The Al–Se midpoint density in HAlSe from density matrices under an energy cap

HAlSe is linear, in the order H–Al–Se along z. It has Al–H = 1.57 Å and Al–Se = 2.13 Å. Ĥ is the Coulomb Hamiltonian of 10 electrons (38 more are frozen) in 9 orbitals: 10σ² 11σ² 12σ² 5π⁴ of Hartree–Fock (RHF) in cc-pVDZ, and the 4 virtual combinations closest to the STO-3G space. Its rounded integrals define a finite-basis problem, not the continuum one. Energies are in mEh, with totals counted from E(RHF) = −2642.340 Eh. The Fock levels are 10σ −840 (86% on Se), 11σ −559 (51% on H), 12σ −408 (64% on Se), 5π −328 (87% on Se), 6π 172 (86% on Al), 13σ 196 (51% on Al) and 14σ 612 (65% on Al). Percentages are uncertified weights of orbitals on atoms and, below, of vectors in excitations i → a of the RHF determinant (only the largest are listed).

ψ is the lowest of 1436 ¹A₁ states (in C₂v), and A is the Al–Se midpoint density, the density of all electrons halfway between those nuclei (in a₀⁻³). Operators are projected on these states. Enclose ⟨A⟩ in ψ by semidefinite programs over the 570 elements of the one- and two-electron density matrices, given the electron number N, the spin S and an upper bound U on the energy. Bounds are rounded outwards. Widths are taken from the printed bounds; other table entries, intermediate steps and diagnostics use unrounded values.

The one-electron matrix of A has the rounded eigenvalues 0 (×8), 0.0558, and the frozen electrons add 0.0025. Filling the unrounded ones from either end with 5 pairs gives A₋ = 0.002 ≤ A ≤ A₊ = 0.115. Shell by shell, RHF gives 0.00248 (frozen electrons) + 2×0.02145 (10σ) + 2×0.00101 (11σ) + 2×0.02833 (12σ) ≈ 0.1041. Every state has ⟨O†O⟩ ≥ 0 for O ~ aa (D), a†a† (Q) and a†a (G), and ⟨O†O + OO†⟩ ≥ 0 for aaa (T1) and a†aa (T2). For O ~ a†a that keep its spin and spatial symmetry, the eigenstate ψ also obeys 12 Brillouin equations ⟨[Ĥ, O]⟩ = 0 (B) and, being the lowest, stability, ⟨[O†, [Ĥ, O]]⟩ ≥ 0 (St). So ⟨A⟩ lies between the extremes of A over all density matrices that pass these tests and have ⟨Ĥ⟩ ≤ U; no gap is needed. With U = −51.56, from full CI, verified dual solutions give these intervals, whose widths are in units of 0.00149, the distance from RHF's 0.10405 to the uncertified true 0.10256:
conditions | largest block | seconds | energy ≥ | ⟨A⟩ | width
D and occupations ≤ 2 | 21 | 0.27 | −3449 | [0.002, 0.115] | 76
DQ | 21 | 0.46 | −290 | [0.044, 0.114] | 47
DQG | 33 | 0.91 | −60.0 | [0.096, 0.107] | 7.4
DQG + B | 33 | 0.89 | −60.0 | [0.0990, 0.1044] | 3.6
DQG + T1 + T2 | 245 | 27 | −51.88 | [0.1014, 0.1036] | 1.5
DQG + T1 + T2 + B | 245 | 23 | −51.88 | [0.10204, 0.10297] | 0.62

B removes 51% of the DQG width. It cannot raise the energy bound, since the relaxed set is closed under orbital rotations. T1 and T2 take the distance from that bound to U from 8.44 to 0.32, for which a square-root law predicts a width of 0.011×√(0.32/8.44) ≈ 0.0021; it is 0.0022. Keeping occupations between 0 and 2, DQG + B gives [0.0979, 0.1049] without D, [0.0966, 0.1051] without Q and [0.050, 0.111] without G.

On states of this N and S, with the squares O†O sorted by O's spin, the DQG certificates read, with rounded multipliers, A − 0.096 ⪰ 0.000383(U − Ĥ) + squares, whose mean in ψ includes 45% from singlet G, 21% from triplet G and 11% from singlet Q; and 0.107 − A ⪰ 0.000253(U − Ĥ) + squares, whose mean in ψ includes 44% from singlet G, 18% from triplet Q and 15% from triplet G. DQG's extreme one-electron density matrices (uncertified) differ most in:
element | of A | at the minimum | in ψ | at the maximum
12σ–13σ | 0.008 | −0.107 | 0.010 | 0.115
12σ–14σ | 0.0088 | −0.088 | −0.022 | 0.049
10σ–13σ | 0.007 | −0.043 | 0.011 | 0.057
10σ–14σ | 0.0077 | −0.049 | −0.008 | 0.038
The minimum has |⟨[Ĥ, O]⟩| = 100 for the rotation of 12σ into 14σ, and a violated doublet T2 condition, led by a†(11σ) a(11σ) a(13σ). The maximum has |⟨[Ĥ, O]⟩| = 120 for the rotation of 12σ into 14σ, and a violated doublet T2 condition, led by a†(11σ) a(11σ) a(13σ).

Looser caps give these intervals, beside the extremes over genuine states under the same cap:
cap U | all ¹A₁ states (uncertified) | DQG | DQG + B | DQG + B + St
none | – | [0.002, 0.115] | [0.002, 0.115] | [0.008, 0.115]
0 (RHF) | [0.086, 0.112] | [0.084, 0.113] | [0.091, 0.107] | [0.091, 0.107]
−48.0 (CISD) | [0.0989, 0.1058] | [0.094, 0.108] | [0.0983, 0.1047] | [0.0983, 0.1047]
−51.56 (full CI) | [0.10236, 0.10275] | [0.096, 0.107] | [0.0990, 0.1044] | [0.0990, 0.1044]

Under the RHF cap, DQG + B gives a narrower interval than perfect knowledge of which density matrices belong to states would. The RHF value, 0.104052, is first excluded by DQG + T1 + T2, and DQG + T1 + T2 + B proves that correlation in this space lowers ⟨A⟩ by 0.00108 to 0.00202 a₀⁻³.